A donor in a flat parabolic wire and a perpendicular magnetic field

The confinement has ω_x = 0.5, and B = 2 lies along z. In effective atomic units and without spin, H = ½(p + A)² + 0.125x² − 1/r, with A = (0, 2x). Enclose E, the second level with even parity under (x, y) → (−x, −y), in the 2D continuum.

Bounds, including intermediate ones, are rounded outwards (lower ones down, upper ones up). Gaps and percentages come from the printed numbers.

Expanded, H = H₀ − 1/r with H₀ = ½p² + 2.125x² + 2x p_y. Its normal modes have Ω⁴ − 4.25Ω² = 0, or Ω = 0 and 2.062. So its spectrum in the sector starts at E₀ ≈ 1.031.

Giving 0.027p² to the attraction puts its level n = 3/2 at −(2/9)/0.054. Then H₀ − 0.027p² has Ω⁴ − 4.0205Ω² = 0, or Ω = 0 and 2.005, so it's at least 1.0025. Together, E ≥ −3.1128.

To prove E ≥ ε, show that H − ε has at most one negative eigenvalue. For a share t of the kinetic energy, write H − ε = [t(p² + λ²)/2 − 1/r] + W. The bracket is diagonal in the Sturmians, which are Coulomb functions with the common exponent λ and ⟨1/r⟩ = 1. Its entries are tλn − 1, with n = radial nodes + |m| + ½, so only the first few are negative. If W ≥ 0, then W ≥ WP(PWP)⁻¹PW for any projector P (Aronszajn), and with P on a few Sturmians that leaves a finite matrix. For one function φ, with w = ⟨s, Wφ⟩ on each Sturmian s, the determinant changes sign, so that one negative eigenvalue is lifted, if ⟨φ, Wφ⟩ + Σw²/(tλn − 1) < 0. Sturmians left out of a table have w = 0.

Take t = 0.046, λ = 10 and ε = −1.3. Then H₀ − 0.023p² has Ω⁴ − 4.0545Ω² = 0, or Ω = 0 and 2.01358, so it's at least 1.0067. That is at least ε + tλ²/2 = 1, so W ≥ 0. For the single Sturmian φ with n, m = 3/2, 0,
  Wφ = [14.31/r − 48.7 + 2.125x² + 2x p_y]φ.
The table has each operator's element between s and φ at λ = 1. By scaling, w is their sum with the weights −48.7/10 = −4.87, 2.125/10³ = 0.002125 and 2/10 = 0.2, plus 14.31 for s = φ.
s (n, m) | overlap | x² | x p_y | w | tλn − 1 | w²/(tλn − 1)
1/2, 0 | −1/2 | −9/8 | 0 | 2.433 | −0.77 | −7.688
3/2, 0 | 3/2 | 39/8 | 0 | 7.015 | −0.31 | −158.7
5/2, 0 | −1 | −63/8 | 0 | 4.853 | 0.15 | 157.0
5/2, 2 | 0 | −25√6/16 | −√6/4 | −0.1306 | 0.15 | 0.1137
5/2, −2 | 0 | −25√6/16 | √6/4 | 0.1143 | 0.15 | 0.08710
7/2, 0 | 0 | 45/8 | 0 | 0.01195 | 0.61 | 2.3e-4
7/2, 2 | 0 | 11√30/16 | √30/8 | 0.1449 | 0.61 | 0.034
7/2, −2 | 0 | 11√30/16 | −√30/8 | −0.1289 | 0.61 | 0.027
9/2, 0 | 0 | −3/2 | 0 | −0.003188 | 1.07 | 9.5e-6
9/2, 2 | 0 | −3√10/8 | 0 | −0.002520 | 1.07 | 5.9e-6
9/2, −2 | 0 | −3√10/8 | 0 | −0.002520 | 1.07 | 5.9e-6
The last column and ⟨φ, Wφ⟩ = 7.015 add up to −2.1 < 0. That lifts one of the two negative eigenvalues, so E ≥ −1.3.

Now P takes all Sturmians with n ≤ N. The upper bound is Rayleigh–Ritz's in the same shells, with its own λ, and both are checked in interval arithmetic.
N | functions | λ | t | lower | upper | gap/binding | seconds, given λ
3/2 | 2 | 8 | 0.051 | −0.7 | 3.5 | 7.1 | 0.01
5/2 | 5 | 6 | 0.052 | 0.06 | 1.12 | 1.8 | 0.02
9/2 | 13 | 5 | 0.05 | 0.379 | 0.68 | 0.51 | 0.02
13/2 | 25 | 5 | 0.047 | 0.418 | 0.519 | 0.17 | 0.02
19/2 | 50 | 5 | 0.0461 | 0.429 | 0.454 | 0.042 | 0.04
27/2 | 98 | 5 | 0.0456 | 0.4366 | 0.44159 | 0.0085 | 0.06
39/2 | 200 | 5 | 0.0453 | 0.44041 | 0.440671 | 4.4e-4 | 0.2
55/2 | 392 | 5 | 0.045 | 0.4406573 | 0.44065838 | 1.8e-6 | 0.3
73/2 | 685 | 6 | 0.031 | 0.4406583377 | 0.4406583396 | 3.2e-9 | 1
With E₀ ≈ 1.030776406404, the binding energy obeys 0.5901180668 ≤ E₀ − E ≤ 0.5901180688, and relative gaps use its lower end. The earlier lower bounds fall short of the best upper one by 602% (shared kinetic energy) and 295% (one-function projection). For a host like InAs (mass 0.023, permittivity 15) the energy unit is 2.78 meV, so this level lies about 1.64 meV below E₀ at 1.11 T.

Keeping only the lowest angular momenta, at N = 39/2 and the same λ, with t searched afresh:
max abs(m) | its weight in ψ at N = 73/2 (uncertified) | lower | upper
0 | 0.2754 | none found | 2.660
2 | 0.6040 | 0.373 | 0.72
4 | 0.1026 | 0.425 | 0.504
6 | 0.0150 | 0.4330 | 0.458
8 | 0.0024 | 0.4380 | 0.4457

The best Ritz function's moments (uncertified) are ⟨1/r⟩ ≈ 0.707, ⟨x²⟩ ≈ 0.826, ⟨y²⟩ ≈ 1.96 and ⟨L_z⟩ ≈ −1.07.

Other levels, bounded the same way:
sector | level | lower | upper | level − E ≥ | ≤
odd m | 1 | 0.12665 | 0.12666 | −0.31401 | −0.31399
even m | 1 | −1.81806 | −1.81804 | −2.25872 | −2.25869

Varying B:
B | E₀ | binding at least | at most
0.7 | 0.4301 | 0.30471 | 0.30472
1.4 | 0.7433 | 0.46597 | 0.46598
2 | 1.031 | 0.59011 | 0.59012
2.8 | 1.422 | 0.72953 | 0.72954